# Completing a square for each off-diagonal term: 4 electrons in 3 orbitals of nitroxyl with its N–H bond stretched to 2.70 Å

Nitroxyl (HNO, SMILES N=O), with its N–H bond stretched from 1.06 to 2.70 Å. Bond lengths in Å: N–O 1.20. We keep 4 electrons in 3 localized RHF/def2-SVP orbitals, and freeze the other 12. Filled in the mean field: 1 = σ(N–H), 2 = sp(N). Empty: 3 = σ*(O–N–H). Only the repulsion integrals that round to at least 20 millihartree in size are kept, and the mean field of the others is included in h.

H = Σ h_pq E_pq + ½ Σ (pq|rs) (E_pq E_rs − δ_qr E_ps), where E_pq = a†_p↑ a_q↑ + a†_p↓ a_q↓. It is defined by these rounded integrals, in units of 5 millihartree, with h_pq = h_qp and (pq|rs) = (qp|rs) = (rs|pq). Any others are zero.
h11 = −309, h22 = −484, h33 = −297, h12 = −7, h13 = 78
(11|11) = 81, (11|22) = 82, (11|33) = 81, (22|22) = 156, (22|33) = 88, (33|33) = 87
(12|12) = 10, (13|13) = 37, (23|23) = 11
(11|13) = −4, (22|13) = −42, (33|13) = −8
(12|23) = −11

Proved bounds are rounded outwards, the gaps between them come from the printed numbers, and a number after “at most” is rounded up. Means, estimates and other approximate numbers below are rounded one at a time, so a list of them can miss its exact total in the last digit, and one that shows as zero may just be small. The bounds and gains that are used to compare choices come from unrounded coefficients, so a proof with rounded ones can differ from them. Choices that are combined are tuned again together, so their gains do not simply add.

The aim is to bound the lowest energy E with two up and two down electrons from below, by using the Cauchy–Schwarz inequality to trade every term that moves electrons for terms that only count them.

## A trial state

H is small enough to diagonalize numerically, so we use the ground state and its energy to choose a short trial state, allowing up to nine configurations and 30 determinants in all. For an upper bound, mix these configurations, where |↑↓2⟩ means a†_1↑ a†_2↓ a†_3↑ a†_3↓ acting on the vacuum, and so on:
φ1 = |220⟩
φ2 = |022⟩
φ3 = |↑↓2⟩ − |↓↑2⟩
φ4 = |↑2↓⟩ − |↓2↑⟩
φ5 = |202⟩
The determinant |220⟩ has the energy −2·309 − 2·484 + 81 + 156 + 4·82 − 2·10 = −1041. By the Slater–Condon rules, the lower triangle of ⟨φi|H + 1041|φj⟩ is
φ1: 0
φ2: 37, 52
φ3: 0, −14, 246
φ4: 2, −6, 0, 120
φ5: 11, 10, −14, 22, 247
Take ψ = 100 φ1 − 52 φ2 − 3 φ3 − 3 φ4 − 2 φ5. Then ⟨ψ|H + 1041|ψ⟩ = −249574 and ⟨ψ|ψ⟩ = 12744, so E ≤ −1041 − 249574/12744 ≤ −1060.58.

## The terms to pay for

Write a1 = a_1↑ and b1 = a_1↓, x1 = a1†a1 and y1 = b1†b1 for their occupations, x1′ = 1 − x1, and so on. Let D be the part of H that is diagonal in these occupations. The ground state can be taken even or odd under reversing all spins. Then a term and its mirror image have the same mean, so we add their coefficients, and we average over each determinant and its mirror image. Measured from −1041, D has the values
|220⟩ 0, |↑2↓⟩ 23, |022⟩ 52, |2↑↓⟩ 90, |↑↓2⟩ 113, |202⟩ 247

The amplitude of a single hop can depend on the other occupations. Wherever the hop can act, we can rewrite it by using x + x′ = 1 and the fixed numbers of electrons: the x′ add up to 1 and the y′ add up to 1. We choose the form whose pieces will be cheapest, which usually means factors that are rarely 1 in ψ:
a2†a1: −14 becomes −14 y1′ − 14 y2′ − 14 y3′
a3†a1: 156 − 8 y1 − 62 x2 − 84 y2 − 16 y3 becomes −6 y1′ + 70 y2′ + 2 y3′

The rest of H is then Σ t (X + X†), with these terms.

| term | X | t | 2t ⟨X⟩ in ψ |
| --- | --- | --- | --- |
| 1 | a1†b2†b1a2 | 10 | 0.01 |
| 2 | a1†b3†b2a2 | −22 | 0.02 |
| 3 | a1†b3†b1a3 | 37 | 0.05 |
| 4 | a2†b2†b1a1 | 10 | 0.16 |
| 5 | a2†b3†b2a1 | −22 | 0.00 |
| 6 | a2†b3†b2a3 | 11 | 0.00 |
| 7 | a3†b3†b1a1 | 37 | −30.19 |
| 8 | a3†b3†b2a2 | 11 | −0.35 |
| 9 | y1′a2†a1 | −14 | −0.34 |
| 10 | y2′a2†a1 | −14 | −0.01 |
| 11 | y3′a2†a1 | −14 | 0.00 |
| 12 | y1′a3†a1 | −6 | −0.15 |
| 13 | y2′a3†a1 | 70 | 0.00 |
| 14 | y3′a3†a1 | 2 | −0.09 |

## Choosing how to factor each term

If X = ±A†B, and α and β are positive with αβ ≥ t², then
α A†A + β B†B + t (X + X†) = (αA ± tB)†(αA ± tB)/α + (β − t²/α) B†B ≥ 0.
So the term can be traded for −α A†A − β B†B, which is diagonal. In a state where these two have the means p and q, the best ratio is α/β = q/p, and the trade costs 2|t| √(pq). We want the factoring with the smallest pq, among those with at most two fermion operators in each factor. To estimate p and q, use ψ, adding 0.001 to the probability of every determinant, without normalizing again, so that none is free.

Term 2, a1†b3†b2a2:
(b3a1)†(b2a2): ⟨x1y3⟩ ≈ 0.0057 and ⟨x2y2⟩ ≈ 1.0023, which costs about 3.33
−(b2†a1)†(b3†a2): ⟨x1y2′⟩ ≈ 0.00231 and ⟨x2y3′⟩ ≈ 0.78739, which costs about 1.88
(a2†a1)†(b3†b2): ⟨x1x2′⟩ ≈ 0.00402 and ⟨y2y3′⟩ ≈ 0.78839, which costs about 2.48
(b2†b3)†(a1†a2): ⟨y2′y3⟩ ≈ 0.004 and ⟨x1′x2⟩ ≈ 0.217, which costs about 1.30
−(a2†b3)†(a1†b2): ⟨x2′y3⟩ ≈ 0.003 and ⟨x1′y2⟩ ≈ 0.215, which costs about 1.12
(a2†b2†)†(a1†b3†): ⟨x2′y2′⟩ ≈ 0.0013 and ⟨x1′y3′⟩ ≈ 0.0017, which costs about 0.07
Take (a2†b2†)†(a1†b3†).

Term 7, a3†b3†b1a1:
(b3a3)†(b1a1): ⟨x3y3⟩ ≈ 0.2179 and ⟨x1y1⟩ ≈ 0.7890, which costs about 30.68
−(b1†a3)†(b3†a1): ⟨x3y1′⟩ ≈ 0.2149 and ⟨x1y3′⟩ ≈ 0.7867, which costs about 30.43
(a1†a3)†(b3†b1): ⟨x1′x3⟩ ≈ 0.2166 and ⟨y1y3′⟩ ≈ 0.7884, which costs about 30.58
(b1†b3)†(a3†a1): ⟨y1′y3⟩ ≈ 0.2166 and ⟨x1x3′⟩ ≈ 0.7884, which costs about 30.58
−(a1†b3)†(a3†b1): ⟨x1′y3⟩ ≈ 0.2149 and ⟨x3′y1⟩ ≈ 0.7867, which costs about 30.43
(a1†b1†)†(a3†b3†): ⟨x1′y1′⟩ ≈ 0.213 and ⟨x3′y3′⟩ ≈ 0.786, which costs about 30.28
Take (a1†b1†)†(a3†b3†).

Term 8, a3†b3†b2a2:
(b3a3)†(b2a2): ⟨x3y3⟩ ≈ 0.218 and ⟨x2y2⟩ ≈ 1.002, which costs about 10.28
−(b2†a3)†(b3†a2): ⟨x3y2′⟩ ≈ 0.003 and ⟨x2y3′⟩ ≈ 0.787, which costs about 1.07
(a2†a3)†(b3†b2): ⟨x2′x3⟩ ≈ 0.004 and ⟨y2y3′⟩ ≈ 0.788, which costs about 1.24
(b2†b3)†(a3†a2): ⟨y2′y3⟩ ≈ 0.004 and ⟨x2x3′⟩ ≈ 0.788, which costs about 1.24
−(a2†b3)†(a3†b2): ⟨x2′y3⟩ ≈ 0.003 and ⟨x3′y2⟩ ≈ 0.787, which costs about 1.07
(a2†b2†)†(a3†b3†): ⟨x2′y2′⟩ ≈ 0.00131 and ⟨x3′y3′⟩ ≈ 0.78568, which costs about 0.71
Take (a2†b2†)†(a3†b3†).

Term 13, y2′a3†a1:
(b2†a3)†(b2†a1): ⟨x3y2′⟩ ≈ 0.0030 and ⟨x1y2′⟩ ≈ 0.0023, which costs about 0.37
−(a1†b2†)†(a3†b2†): ⟨x1′y2′⟩ ≈ 0.0017 and ⟨x3′y2′⟩ ≈ 0.0010, which costs about 0.18
(y2′)†(a3†a1): ⟨y2′⟩ ≈ 0.00402 and ⟨x1x3′⟩ ≈ 0.78839, which costs about 7.88
(a1†a3)†(y2′): ⟨x1′x3⟩ ≈ 0.21659 and ⟨y2′⟩ ≈ 0.00402, which costs about 4.13
Take −(a1†b2†)†(a3†b2†).

## Balancing the squares

Factor the other terms by the same rule. The bound will be the lowest value of what is left of D, so no determinant may be lowered too far. Each proof is tuned with a small margin for rounding and a slight preference for small α and β, which can lower its bound a little. With the ratios that suit ψ, |202⟩ would be left at about −190.4. Shifting the ratios numerically, to make the lowest value as high as possible, gives these.

| term | t | X | α A†A | β B†B | slack in ψ |
| --- | --- | --- | --- | --- | --- |
| 1 | 10 | (a2†b1†)†(a1†b2†) | 10 x2′y1′ | 10 x1′y2′ | 0.03 |
| 2 | −22 | (a2†b2†)†(a1†b3†) | 102 x2′y2′ | 4.75 x1′y3′ | 0.06 |
| 3 | 37 | (a3†b1†)†(a1†b3†) | 37 x3′y1′ | 37 x1′y3′ | 0.10 |
| 4 | 10 | (a1†b1†)†(a2†b2†) | 1.87 x1′y1′ | 53.5 x2′y2′ | 0.58 |
| 5 | −22 | (a1†b2†)†(a2†b3†) | 22.4 x1′y2′ | 21.61 x2′y3′ | 0.02 |
| 6 | 11 | (a3†b2†)†(a2†b3†) | 11 x3′y2′ | 11 x2′y3′ | 0.00 |
| 7 | 37 | (a1†b1†)†(a3†b3†) | 66.1 x1′y1′ | 20.72 x3′y3′ | 0.09 |
| 8 | 11 | (a2†b2†)†(a3†b3†) | 105 x2′y2′ | 1.16 x3′y3′ | 0.60 |
| 9 | −14 | −(a1†b1†)†(a2†b1†) | 1.49 x1′y1′ | 132 x2′y1′ | 0.07 |
| 10 | −14 | −(a1†b2†)†(a2†b2†) | 24.7 x1′y2′ | 7.94 x2′y2′ | 0.01 |
| 11 | −14 | −(a1†b3†)†(a2†b3†) | 1.75 x1′y3′ | 112 x2′y3′ | 0.00 |
| 12 | −6 | −(a1†b1†)†(a3†b1†) | 5.21 x1′y1′ | 6.91 x3′y1′ | 0.96 |
| 13 | 70 | −(a1†b2†)†(a3†b2†) | 71.3 x1′y2′ | 68.73 x3′y2′ | 0.05 |
| 14 | 2 | −(a1†b3†)†(a3†b3†) | 4.1 x1′y3′ | 0.98 x3′y3′ | 0.68 |

What is left of D is
|220⟩ −22.86, |↑2↓⟩ −22.755, |022⟩ −22.67, |2↑↓⟩ −22.17, |↑↓2⟩ −22.2, |202⟩ −21.44
Its lowest value gives E ≥ −1041 − 22.86 = −1063.86. That is at most 3.28 below the upper bound. The slacks in the table account for 3.25, and determinants that are left above the lowest for 0.04. Rounding accounts for the remaining −0.01.

## Looking for better squares

No ratios can do much better with these squares, because they can't rule out a mixture of determinants with about these probabilities, each including its mirror image, in which the terms lower the energy by as much as the squares allow:
|220⟩ 0.555, |↑2↓⟩ 0.259, |022⟩ 0.173, |2↑↓⟩ 0.0040, |↑↓2⟩ 0.0038, |202⟩ 0.0060
These are rounded, and any under 0.000001 are left out, so they may not add up to exactly 1.

A new square can help only if it rules that mixture out.
- Another factoring can help only if its pq is smaller for the mixture.
- Putting 1 = a†a + aa† between A† and B, for any spin orbital, gives factors with one more fermion operator, which lower fewer determinants.
- A square of two products lets its term lower the energy, whatever its sign in ψ. If the term doesn't really lower the energy, add a third product that cancels the other two on ψ. Its cross terms change other terms' coefficients.

For each term, we scan all the other factorings, and all the ways to insert 1 just once in its present factoring, to find which cost least for the mixture. We also scan the terms' factors for a third product that cancels well. The candidates are the most promising few of each kind, judged by their costs and by the terms' signs in ψ.

With the best unrounded ratios, the squares so far give about −1063.77. Here are the candidates that the scan picks, with costs from the unrounded probabilities, and each with the rise from that when all the ratios are balanced again (computed, not proved).
1. Square a2†b2† − a1†b3† − 0.1 a1†b1† for term 2. That term's full cost for the mixture is 1.22, and it contributes 0.02 in ψ. Rise: 0.00.
2. Square a3†b1† + a1†b3† + 0.12 a1†b1† for term 3. That term's full cost for the mixture is 9.57, and it contributes 0.05 in ψ. Rise: 1.53.
3. Square a1†b1† + a2†b2† + 0.54 a3†b3† for term 4. That term's full cost for the mixture is 0.64, and it contributes 0.16 in ψ. Rise: 0.99.
4. Factor some of term 12 as (b1†a3)†(b1†a1). Its cost for the mixture goes from 1.79 to 1.82. Rise: 0.00.
5. Factor some of term 14 as (b3†a3)†(b3†a1). Its cost for the mixture goes from 1.07 to 1.08. Rise: 0.00.
We add them in turn, largest rise first, and keep up to four that each gain more than 0.03 plus 6% of the gap to the upper bound, both alone and on top of those already kept. If together they close less than 15% of that gap, we keep none.
Take candidates 2 and 3, for a bound of about −1061.26.

What can't be ruled out now is a mixture of determinants with about these probabilities, each including its mirror image, in which the terms lower the energy by as much as the squares allow:
|220⟩ 0.686, |↑2↓⟩ 0.120, |022⟩ 0.187, |2↑↓⟩ 0.0026, |↑↓2⟩ 0.0032, |202⟩ 0.0017
These are rounded, and any under 0.000001 are left out, so they may not add up to exactly 1.

With the best unrounded ratios, the squares so far give about −1061.26. Here are the candidates that the scan picks, with costs from the unrounded probabilities, and each with the rise from that when all the ratios are balanced again (computed, not proved).
1. Square a2†b2† − a1†b3† − 0.1 a1†b1† for term 2. That term's full cost for the mixture is 0.44, and it contributes 0.02 in ψ. Rise: 0.00.
2. Factor some of term 12 as (b1†a3)†(b1†a1). Its cost for the mixture goes from 1.27 to 1.29. Rise: 0.00.
3. Square a1†b1† + a3†b1† + 0.49 a3†b3† for term 12. That term's full cost for the mixture is 1.27, and it contributes −0.15 in ψ. Rise: 0.00.
4. Factor some of term 14 as (b3†a3)†(b3†a1). Its cost for the mixture goes from 0.81 to 0.82. Rise: 0.00.
5. Square a1†b3† − a3†b3† − 1.9 a1†b1† for term 14. That term's full cost for the mixture is 0.81, and it contributes −0.09 in ψ. Rise: 0.42.
Take candidate 5, for a bound of about −1060.84.

We allow only two rounds, so we stop here.

## The improved proof

With |A|² = A†A, subtract
37|a3†b1† + a1†b3† + 0.12 a1†b1†|², which takes 37 x3′y1′ + 37 x1′y3′ + 0.5328 x1′y1′ from D
10|a1†b1† + a2†b2† + 0.54 a3†b3†|², which takes 10 x1′y1′ + 10 x2′y2′ + 2.916 x3′y3′ from D
1.5|a1†b3† − a3†b3† − 1.9 a1†b1†|², which takes 1.5 x1′y3′ + 1.5 x3′y3′ + 5.415 x1′y1′ from D
That leaves t = 0 for term 3, t = 0 for term 4, t = 28.75 for term 7, t = 5.6 for term 8, t = 0.03 for term 12 and t = 0.5 for term 14.

| term | t | X | α A†A | β B†B | slack in ψ |
| --- | --- | --- | --- | --- | --- |
| 1 | 10 | (a2†b1†)†(a1†b2†) | 10 x2′y1′ | 10 x1′y2′ | 0.03 |
| 2 | −22 | (a2†b2†)†(a1†b3†) | 101 x2′y2′ | 4.8 x1′y3′ | 0.06 |
| 5 | −22 | (a1†b2†)†(a2†b3†) | 16.69 x1′y2′ | 29 x2′y3′ | 0.01 |
| 6 | 11 | (a3†b2†)†(a2†b3†) | 11 x3′y2′ | 11 x2′y3′ | 0.00 |
| 7 | 28.75 | (a1†b1†)†(a3†b3†) | 54.5 x1′y1′ | 15.17 x3′y3′ | 0.01 |
| 8 | 5.6 | (a2†b2†)†(a3†b3†) | 138 x2′y2′ | 0.23 x3′y3′ | 0.05 |
| 9 | −14 | −(a1†b1†)†(a2†b1†) | 1.21 x1′y1′ | 162 x2′y1′ | 0.03 |
| 10 | −14 | −(a1†b2†)†(a2†b2†) | 12.49 x1′y2′ | 15.7 x2′y2′ | 0.00 |
| 11 | −14 | −(a1†b3†)†(a2†b3†) | 2.59 x1′y3′ | 75.8 x2′y3′ | 0.00 |
| 12 | 0.03 | −(a1†b1†)†(a3†b1†) | 0.02 x1′y1′ | 0.08 x3′y1′ | 0.01 |
| 13 | 70 | −(a1†b2†)†(a3†b2†) | 53.09 x1′y2′ | 92.3 x3′y2′ | 0.04 |
| 14 | 0.5 | −(a1†b3†)†(a3†b3†) | 2.6 x1′y3′ | 0.1 x3′y3′ | 0.06 |

What is left of D is
|220⟩ −19.916, |↑2↓⟩ −19.785, |022⟩ −19.6778, |2↑↓⟩ −19.55, |↑↓2⟩ −19.135, |202⟩ −17.7
Its lowest value gives E ≥ −1041 − 19.916 = −1060.916. That is at most 0.34 below the upper bound. The slacks in the table account for 0.30, the squares of three products for 0.00, and determinants that are left above the lowest for 0.05. Rounding accounts for the remaining −0.01.

## Result

So, rounding outwards, −1060.92 ≤ E ≤ −1060.58 is proved for this Hamiltonian. The window is 0.34 wide (about 1.7 millihartree), against the 19.58 by which the upper bound lies below the lowest determinant. Diagonalizing in floating point gives E ≈ −1060.60, which isn't part of the proof.